Ising network of seven spins with a mode that stretches three bonds

With Pauli matrices X, Y, Z, and no cut-off on the quanta, whose energy is the unit,
H = h + a†a + gV(a + a†), g = 0.8,
h = X₁ + X₂ + X₃ + X₄ + X₅ + X₆ + X₇ + 0.5(Z₁Z₂ + Z₂Z₃ + Z₃Z₄ + Z₃Z₅ + Z₃Z₇ + Z₄Z₅ + Z₅Z₆),
V = Z₁Z₂ + Z₃Z₇ + Z₅Z₆.
Enclose the lowest energy E.

Bounds are rounded outwards (lower ones down, upper ones up). Gaps come from the printed numbers.

h has the lowest level −7.402. With |A|² = A†A, dropping |a + gV|² leaves h − 0.64V² ≥ −10.658, where
V² = 3 + 2(Z₁Z₂Z₃Z₇ + Z₁Z₂Z₅Z₆ + Z₃Z₅Z₆Z₇).
The bound ignores the commutators
C = [h, V] = −2i(Y₁Z₂ + Z₁Y₂ + Y₃Z₇ + Z₃Y₇ + Y₅Z₆ + Z₅Y₆),
D = [V, C] = −4(X₁ + X₂ + X₃ + X₅ + X₆ + X₇),
C†C = 24 + 8(X₁X₂ + X₃X₇ + X₅X₆) + 8(Y₁Z₂Y₃Z₇ + Y₁Z₂Z₃Y₇ + Z₁Y₂Y₃Z₇ + Z₁Y₂Z₃Y₇ + Y₁Z₂Y₅Z₆ + Y₁Z₂Z₅Y₆ + Z₁Y₂Y₅Z₆ + Z₁Y₂Z₅Y₆ + Y₃Y₅Z₆Z₇ + Y₃Z₅Y₆Z₇ + Z₃Y₅Z₆Y₇ + Z₃Z₅Y₆Y₇).

Eigenstates have ⟨[H, Va]⟩ = ⟨(C − V)a − gV²⟩ = 0. Adding cg times this and its adjoint turns the square into |a + g(1 − c)V − gcC|², and leaves h − g²[(1 + c²)V² − c(1 − c)D + c²C†C]. Its lowest level, a lower bound on E for any c, is at least −10.424 at c = 0.03, −10.318 at 0.05, −10.232 at 0.1, −10.429 at 0.15 and −11.011 at 0.2 (near the best of eleven values tried, 80 ms in all). For c = 0.1 the operator is
h − 0.6464V² + 0.0576D − 0.0064C†C = −2.0928 + 0.7696(X₁ + X₂ + X₃ + X₅ + X₆ + X₇) + X₄ − 0.0512(X₁X₂ + X₃X₇ + X₅X₆) + 0.5(Z₁Z₂ + Z₂Z₃ + Z₃Z₄ + Z₃Z₅ + Z₃Z₇ + Z₄Z₅ + Z₅Z₆) − 0.0512(Y₁Z₂Y₃Z₇ + Y₁Z₂Z₃Y₇ + Z₁Y₂Y₃Z₇ + Z₁Y₂Z₃Y₇ + Y₁Z₂Y₅Z₆ + Y₁Z₂Z₅Y₆ + Z₁Y₂Y₅Z₆ + Z₁Y₂Z₅Y₆ + Y₃Y₅Z₆Z₇ + Y₃Z₅Y₆Z₇ + Z₃Y₅Z₆Y₇ + Z₃Z₅Y₆Y₇) − 1.2928(Z₁Z₂Z₃Z₇ + Z₁Z₂Z₅Z₆ + Z₃Z₅Z₆Z₇).

The adiabatic bound works with the coordinate q = (a + a†)/2 instead. The zero-point energy of an oscillator of frequency κ gives a†a ≥ (1 − κ²)q² − (1 − κ)/2, and what is left can be minimized at each q. The lowest level of h + 1.6qV is concave in q, so it lies above its chords, and its slope is at most 4.8 in size. At q = −2.8, −2.4, …, 2.8 it is at least −14.839, −13.107, −11.457, −9.936, −8.629, −7.67, −7.225, −7.403, −8.157, −9.331, −10.771, −12.373, −14.074, −15.837, −17.641. With κ = 0.05 the worst piece is −5.259 − 4.4075q + 0.9975q² − 0.475, at q ≈ 2.209, so E ≥ −10.603. A finer and wider grid gives −10.596 at κ = 0.05, and a coherent state at q = 2.2 gives E ≤ −10.108.

Ritz gives −8.059 with 1 quantum, −8.596 with 2, −9.359 with 4, −10.009 with 8 and −10.14541 with 16. From below, E ≥ x if every 128×128 pivot Fₙ = h + n − x − (n + 1)g²VFₙ₊₁⁻¹V is positive, where a completed square shows Fₙ ≥ n/2 for large n. With that and Ritz at 40 quanta, E is in [−10.1456184, −10.1456183] (0.9 s). Relative to the shift from h's level (≈ 2.74) the gaps are 19% (square), 3.2% (commutator) and 16% (adiabatic).

uncertified means | h | V² | D | C†C
lowest level at c = 0 | −6.27 | 6.86 | 14.52 | 30.88
at c = 0.1 | −5.44 | 7.89 | 9.46 | 37.20
Ritz state, with ⟨a†a⟩ ≈ 4.8 | −5.31 | 7.96 | 8.87 | 39.34

As g varies, with the lower bounds on the left:
g | square | commutator (c) | adiabatic (κ) | E | coherent state
0.2 | −7.542 | −7.471 (0.15) | −7.596 (0.8) | [−7.452, −7.451] | −7.428
0.4 | −8.004 | −7.726 (0.15) | −7.922 (0.45) | [−7.652, −7.651] | −7.565
0.6 | −8.947 | −8.459 (0.15) | −8.717 (0.15) | [−8.338, −8.337] | −8.247
0.8 | −10.658 | −10.232 (0.1) | −10.596 (0.05) | [−10.146, −10.145] | −10.108
1.2 | −17.030 | −16.866 (0.05) | −17.321 (0) | [−16.828, −16.827] | −16.817
1.6 | −26.845 | −26.764 (0.02) | −27.239 (0) | [−26.741, −26.740] | −26.737